Is there a gap in a qubit chain with the moves 0010 ↔ 1000, 0011 ↔ 1010 and 0111 ↔ 1011 ↔ 1101?

Each site of an infinite chain has the states |0⟩, |1⟩, and H = Σhᵢ, where hᵢ acts on 4 consecutive sites as P₁ + P₂ + P₃ + P₄, with orthogonal projectors on
P₁: 2|0010⟩ + |1000⟩
P₂: |0011⟩ − 2|1010⟩
P₃: |0111⟩ − 2|1011⟩ + 2|1101⟩
P₄: the span of |0001⟩, |0100⟩
Bound Δ, the infimum of the positive spectrum over all finite defects and domain walls between zero-energy states.

All bounds are rounded outwards (lower ones down, upper ones up). The percentage width comes from the printed bounds, as does the percentage after “at least”, which is rounded down.

The moves conserve the count N(1). Up to period 3, the repeating patterns on which no term acts are 0 and 1.

Upper bounds. H maps a finite defect in such patterns only to other shapes and positions of it, and any positive level among these is at least Δ (z is the Bloch phase per step, tried at ±1). A search of hundreds of defects for low levels gave these examples:
- …000 1 000… only hops, in steps of 2. On it 5H = 15 + 2z + 2z⁻¹. At z = −1 this is 11/5.
- …111 0 111… only hops, in steps of 1. On it 9H = 9 − 6z − 6z⁻¹ + 2z² + 2z⁻². At z = 1 this is 1/9.
- …111 00 111… reaches more than 1000 shapes. Keeping 3, 10, 40, 200, 1000 of them, always adding the narrowest neighbour (widths up to 4, 11, 41, 201, 1001), and minimizing ⟨H²⟩/⟨H⟩, which ignores zero modes, gives Δ ≤ 0.119, 0.0507, 0.0484, 0.0484, 0.0484, the last at z = 1.

On 5 sites, h₁+h₂ splits the strings on which it acts into connected classes. Those with the lowest nonzero levels are:
00011 01010 (and 1 more with this spectrum): [[6,−2], [−2,4]]/5, characteristic polynomial 5x² − 10x + 4, eigenvalues (5 − √5)/5, (5 + √5)/5
00100 10000 (and 1 more with this spectrum): [[9,2], [2,1]]/5, characteristic polynomial 5x² − 10x + 1, eigenvalues (5 − 2√5)/5, (5 + 2√5)/5
01110 10011 10110 11010: [[5,0,−10,10], [0,9,0,−18], [−10,0,20,−20], [10,−18,−20,56]]/45, characteristic polynomial x²(45x² − 90x + 29), eigenvalues 0 (×2), (15 − 4√5)/15, (15 + 4√5)/15
01111 10111 11011 11101: [[1,−2,2,0], [−2,5,−6,2], [2,−6,8,−4], [0,2,−4,4]]/9, eigenvalues 0 (×2), 1/3, 5/3

On 7 sites, h₁+h₂+h₃+h₄ has these lowest classes:
the 9 strings connected to 0000110: eigenvalues 0.111, 0.236, 1.09, 1.57, …
the 29 strings connected to 0000111: eigenvalues 0.0170, 0.0980, 0.112, 0.142, …
the 26 strings connected to 0001111: eigenvalues 0, 0.00319, 0.0172, 0.103, 0.208, …
the 13 strings connected to 0011111: eigenvalues 0, 0.00206, 0.107, 0.157, 0.193, …
0111100 1011100 1100110 1101100 1110100: [[5,−10,0,10,0], [−10,25,0,−30,10], [0,0,9,0,−18], [10,−30,0,40,−20], [0,10,−18,−20,101]]/45, characteristic polynomial x(15x² − 20x + 1)(3x² − 8x + 1), eigenvalues 0, (10 − √85)/15, (4 − √13)/3, (10 + √85)/15, (4 + √13)/3
0111110 1011110 1101110 1110011 1110110 1111010: [[5,−10,10,0,0,0], [−10,25,−30,0,10,0], [10,−30,45,0,−30,10], [0,0,0,9,0,−18], [0,10,−30,0,40,−20], [0,0,10,−18,−20,56]]/45, characteristic polynomial x²(405x⁴ − 1620x³ + 1906x² − 652x + 25), eigenvalues 0 (×2), 0.0437, 0.507, 1.29, 2.16
1100100 1110000: [[9,2], [2,1]]/5, characteristic polynomial 5x² − 10x + 1, eigenvalues (5 − 2√5)/5, (5 + 2√5)/5

Lower bounds. Let εₘ be the least nonzero level of m consecutive terms with open ends. Terms more than 3 apart commute, so their products are ≥ 0, and ‖h‖ ≤ 1. Squaring the block and adding its translates, as Knabe did, then gives Δ ≥ (mεₘ − 3²)/(m − 3), which no length below makes positive. More flexibly, a semidefinite program makes Σᵢⱼhᵢhⱼ/(m − |i − j|) − γΣhᵢ/m + Y⊗1 − 1⊗Y ≥ 0 on the block, where Y acts on the excited states of m − 1 terms, within each class of strings that they connect. Over all translates Y cancels and only distant products are missing, so H² ≥ γH and Δ ≥ γ.
m | largest matrix | εₘ ≥ | in the class of | unknowns in Y | γ | seconds
4 | 29 | 0.00205 | 0011111 | 149 | fails (≈ −1.2) | 0.1
5 | 66 | 0.00135 | 00011111 | 966 | fails (≈ −0.030) | 0.8
6 | 126 | 0.00105 | 000111111 | 5125 | 0.0363 | 30
7 | 252 | 0.000338 | 0001111111 | – | not run | 0.2

What mattered at m = 6. Each version of that inequality is limited by a worst block state (uncertified), whose products at distance 0, 1, … add up to about the best γ, in units of its energy. With Y = 0 it has 32, 9, 3, 43, 12, 1% of its energy on successive terms, whereas Y forces equal shares.
version | % of its energy in the leading parts of h | products by distance | γ
Y = 0 | P₃: 94, P₂: 6 | 1.000, −0.012, −0.466, −1.303, 0.074, 0.0002 | none
no products beyond distance 3 | P₃: 81, P₂: 15, P₄: 4, the rest: <1 | 1.000, −0.440, −0.421, −0.182 | none
full | P₃: 97, P₂: 3, the rest: <1 | 1.0000, −0.5284, −0.2960, −0.1439, 0.0026, 0.0021 | 0.0363

So 0.0363 ≤ Δ ≤ 0.0484, a width of 25% of the upper bound. The level ε₇ ≤ 0.000339, with 2, 13, 21, 8, 20, 17, 19% of its energy on successive terms, lies at least 99% below Δ: the ends put it inside the bulk gap.